Gap of an XYZ ferromagnet at its factorizing field on the anisotropic triangular lattice

Spins ½ sit on the anisotropic triangular lattice (each site has 4 slanted bonds and 2 horizontal bonds). H sums a term h over the bonds: P + 3Q on slanted bonds and P + Q on horizontal bonds, where P projects on |↑↑⟩ − 2|↓↓⟩ and Q on the singlet. Bound the least nonzero level Δ in the limit of large tori.

All bounds are rounded outwards (lower ones down, upper ones up). The percentage width comes from the printed bounds.

In Pauli matrices, h = 1 − (19/20)XX′ − (11/20)YY′ − (1/2)ZZ′ − (3/20)(Z + Z′) on slanted bonds and h = 1/2 − (9/20)XX′ − (1/20)YY′ − (3/20)(Z + Z′) on horizontal bonds. The two uniform products of |↑⟩ ± (√2/2)|↓⟩ have zero energy, and overlap by 1/3 per site.

Upper bounds. Call one ground state's spin 0 and the orthogonal spin 1. Then h on slanted bonds gives 01 the energy 19/10 and 11 the energy 1/5, with amplitude −11/10 for 01 ↔ 10 and −√2/5 for 01 ↔ 11; h on horizontal bonds gives 01 the energy 9/10 and 11 the energy 1/5, with amplitude −1/10 for 01 ↔ 10 and −√2/5 for 01 ↔ 11. Waves of a few flips become orthogonal to both ground states on large tori. One flip spread evenly over all sites costs 4 × 4/5 + 2 × 4/5 = 24/5. The normalized uniform waves of one flip, two on slanted bonds and two on horizontal bonds have the matrix [[24/5,−4/5,−2√2/5], [−4/5,15,−11√2/5], [−2√2/5,−11√2/5,86/5]], whose lowest level gives Δ ≤ 4.69. Bloch waves of all configurations within 1, 2 moves of one flip (4, 21 per cell, 0.05 s) give 4.69, 4.66, and 97.7% of the best one's weight is on single flips. Allowing up to 5 moves gains nothing in the first 3 digits.

Lower bounds come from H² ≥ γH. In H², products of disjoint bonds are ≥ 0, and adjacent ones obey {h,h′} ≥ −c(h + h′), with c set by the worse parity sector of three spins:
horizontal then horizontal, on ↑↑↑, ↓↓↑, ↓↑↓, ↑↓↓: h + h′ = [[4,−4,0,−4], [−4,13,−5,0], [0,−5,10,−5], [−4,0,−5,13]]/10, {h,h′} = [[8,−28,40,−28], [−28,80,−65,41], [40,−65,50,−65], [−28,41,−65,80]]/100, c = 3/10
horizontal then slanted, on ↓↑↑, ↑↓↑, ↑↑↓, ↓↓↓: h + h′ = [[7,−5,0,−4], [−5,20,−15,0], [0,−15,17,−4], [−4,0,−4,16]]/10, {h,h′} = [[20,−85,91,−52], [−85,150,−105,80], [91,−105,60,−92], [−52,80,−92,128]]/100, c = 0.5162 ≤ 0.517
slanted then slanted, on ↓↑↑, ↑↓↑, ↑↑↓, ↓↓↓: h + h′ = [[17,−15,0,−4], [−15,30,−15,0], [0,−15,17,−4], [−4,0,−4,16]]/10, {h,h′} = [[60,−255,241,−92], [−255,450,−255,120], [241,−255,60,−92], [−92,120,−92,128]]/100, c = 181/170
Also h ≤ h² ≤ 3h on slanted bonds and h² = h on horizontal bonds. So the weakest bonds, the slanted ones, are left with γ = 1 − 6 × 181/170 − 4 × 0.517 ≈ −7.5, which proves nothing.

Knabe's argument squares the star of bonds at each site, which counts each adjacent pair once and each h² twice. The star of 6 has gap ≥ 0.865. Then the weakest bonds, the slanted ones, are left with γ = 0.865 + 0.865 − 3 ≈ −1.3, which proves nothing.
The triangles of bonds have gap 7/5. Square each instead, correct the count of h², and pay c for the adjacent pairs left over. Then the weakest bonds, the slanted ones, are left with γ = 2 × 7/5 − 3 − 4 × 181/170 − 2 × 0.517 ≈ −5.5, which proves nothing.

A semidefinite program instead splits H² − γH, sharing out its nearby products and each P and Q among clusters so that every cluster's operator is ≥ 0:
clusters added | shapes so far | unknown weights | Δ ≥ | seconds
three connected sites | 5 | 14 | fails (≈ −0.79) | 0.04
a site with its neighbours and all their mutual bonds | 6 | 43 | 3.95 | 0.3
all connected sets of 4 | 22 | 183 | 3.95 | 0.5
all connected sets of 5 | 77 | 1054 | 4.34 | 4
Without the products of disjoint bonds, the last row would give 1.67.

So 4.34 ≤ Δ ≤ 4.66, a width of 6.9% of the upper bound.